Lehmann's bounds on two ¹Ag levels of He₂H₂⁴⁺ (R × 2R rectangle, R = 1.5 bohr)

Two electrons move in the continuum around fixed nuclei: He(1), H(1), He(2) and H(2) go round a rectangle, whose side He(1)–H(1) is R and whose side H(1)–He(2) is 2R, where R = 1.5. In atomic units Ĥ = h₁ + h₂ + 1/r₁₂, with h = −∇²/2 − 2/r_He(1) − 1/r_H(1) − 2/r_He(2) − 1/r_H(2). Energies omit the nuclear repulsion, 2·2/1.5 + 2·2/3 + 1/3.354 + 4/3.354 ≈ 5.491. The point group is C2h, with He(1) at (1.68, 0, 0), H(1) at (1.01, 1.34, 0), He(2) at (−1.68, 0, 0) and H(2) at (−1.01, −1.34, 0). In the sector ¹Ag (totally symmetric), the levels are E₀ ≤ E₁ ≤ …, with each multiplet counted once. Enclose the lowest few together.

Energy bounds are rounded outwards (lower ones and ρ down, upper ones up), and certified gaps are rounded up. The height above E₀ and its percentage come from the printed bounds.

The states of h below −1.04 are counted by the eigenvalues above 1 of its Birman–Schwinger kernel. Expanding that in 1540 Sturmians, with a bound on the rest, shows that eigenvalue number 21 is at most 0.963, so there are only 20: 7×ag + 7×bu + 4×au + 2×bg. Gaussian orbitals |i⟩ approximate those, and bg + 2×ag + 3×bu + au more allow for correlation. Bounds on their residuals prove h ≥ Σ eᵢ|i⟩⟨i| − 1.04(1 − P), where P projects on all 27. These are the main ones used below, with their radius about the centre of charge, their mean inverse distance from each kind of centre (which shows where they sit) and their e:

orbital | √⟨r²⟩ | ⟨1/r_He(1)⟩ | ⟨1/r_H(1)⟩ | e
1ag | 1.75 | 1.09 | 0.55 | −3.679
1bu | 1.81 | 1.15 | 0.54 | −3.612
2ag | 1.80 | 0.67 | 0.68 | −2.394
2bu | 1.98 | 0.53 | 0.76 | −2.380
3ag | 2.1 | 0.52 | 0.62 | −1.982
4ag | 2.9 | 0.43 | 0.37 | −1.632
3bu | 3.2 | 0.45 | 0.37 | −1.551

Without repulsion a configuration has its bare energy, the sum of its e. A state with an electron outside P is only known to lie above −3.679 − 1.04 = −4.719, a ceiling on every bound from these orbitals. Bazley's projection restores part of the repulsion: by Cauchy–Schwarz, 1/r₁₂ is at least the operator that is (Q r₁₂ Q)⁻¹ on a set Q of configurations and 0 elsewhere, so that replacement lowers every level.

Alone in Q, a configuration is lifted by 1/⟨r₁₂⟩, which is less than its true ⟨1/r₁₂⟩, while the others stay at their bare energies. The lowest few are:

sector | configuration | bare | ⟨r₁₂⟩ | bare + 1/⟨r₁₂⟩ | ⟨1/r₁₂⟩
¹Ag | (1ag)² | −3.679 − 3.679 = −7.358 | 2.167 | −6.90 | 0.751
¹Ag | (1bu)² | −3.612 − 3.612 = −7.224 | 2.214 | −6.77 | 0.787
¹Ag | 1ag 2ag | −3.679 − 2.394 = −6.073 | 2.242 | −5.63 | 0.665
¹Ag | 1bu 2bu | −3.612 − 2.380 = −5.992 | 2.456 | −5.58 | 0.554
¹Ag | 1ag 3ag | −3.679 − 1.982 = −5.661 | 2.481 | −5.26 | 0.564
¹Ag | 1ag 4ag | −3.679 − 1.632 = −5.311 | 3.137 | −4.99 | 0.432
¹Ag | 1bu 3bu | −3.612 − 1.551 = −5.163 | 3.308 | −4.86 | 0.450

That projection supplies a ρ ≤ Eₙ. Take the lowest n Ritz functions ψ of K correlated Gaussians, with upper bounds λ and residuals r = (Ĥ − λ)ψ. If their matrix of (Ĥ − x)(Ĥ − ρ) has k negative eigenvalues, then at least k levels lie between x and ρ, so Eₙ₋ₖ > x. That is Lehmann's bound. Even with half its kinetic energy, h is certified to stay above −6.8. So with T the electrons' kinetic energy and any s > 0, Ĥ + c ≥ (T + s)/2 for c = 13.6 + s/2. Dividing the product by Ĥ + c gives a weighted bound, in which (ρ + c)μ takes the place of ‖r‖² when x is near λ, for a certified μ ≥ 2⟨r|(T + s)⁻¹|r⟩. For comparison, "one by one" estimates the gap from applying that to single functions from the top down, each taking as its ρ the better of the result for the level above and Bazley's bound on it.

¹Ag has 9·10/2 (ag⊗ag) + 10·11/2 (bu⊗bu) + 5·6/2 (au⊗au) + 3·4/2 (bg⊗bg) = 121 configurations. With Q made from the lowest orbitals:

orbitals | size of Q | E₀ ≥ | E₁ ≥ | E₂ ≥
1 | 1 | −7.224 | −6.897 | −6.073
2 | 2 | −6.990 | −6.397 | −6.073
3 | 4 | −6.988 | −6.381 | −5.992
4 | 6 | −6.988 | −6.375 | −5.677
6 | 10 | −6.985 | −6.371 | −5.675
9 | 18 | −6.982 | −6.355 | −5.674
13 | 34 | −6.982 | −6.350 | −5.669
20 | 69 | −6.981 | −6.344 | −5.665
23 | 88 | −6.979 | −6.328 | −5.663
27 | 121 | −6.979 | −6.304 | −5.661

Take n = 2, ρ = −5.661, s = 5 and c = 16.1. In brackets is each Ritz value's gap to its weighted lower bound, with both rounded outwards:

K | λ₀ | λ₁ | seconds
8 | −6.935 (0.587) | −6.174 (1.254) | 0.5
16 | −6.964 (0.132) | −6.209 (0.444) | 1.1
32 | −6.9721 (0.0303) | −6.223 (0.091) | 2.5
64 | −6.9738 (0.0039) | −6.225 (0.021) | 8.2
128 | −6.97401 (0.00057) | −6.2256 (0.0024) | 26
256 | −6.974042 (0.000073) | −6.22570 (0.00029) | 100

At K = 256, the certified gaps compare with the estimates from the matrix's diagonal alone:

level | ‖r‖²/(ρ − λ) | unweighted gap | μ(ρ + c)/(ρ − λ) | weighted gap | one by one
E₀ | 0.126/1.313042 ≈ 0.096 | 0.097 | 9.12×10⁻⁶·10.439/1.313042 ≈ 7.3×10⁻⁵ | 0.000073 | 0.00012
E₁ | 0.136/0.56470 ≈ 0.24 | 0.25 | 1.56×10⁻⁵·10.439/0.56470 ≈ 0.00029 | 0.00029 | 0.00029

level | leading configurations (uncertified) | best enclosure | height above E₀
E₀ | (1ag)² 59%, (1bu)² 40% | [−6.974115, −6.974042] | —
E₁ | (1bu)² 53%, (1ag)² 37% | [−6.22599, −6.22570] | [0.748052, 0.748415] (±0.024%)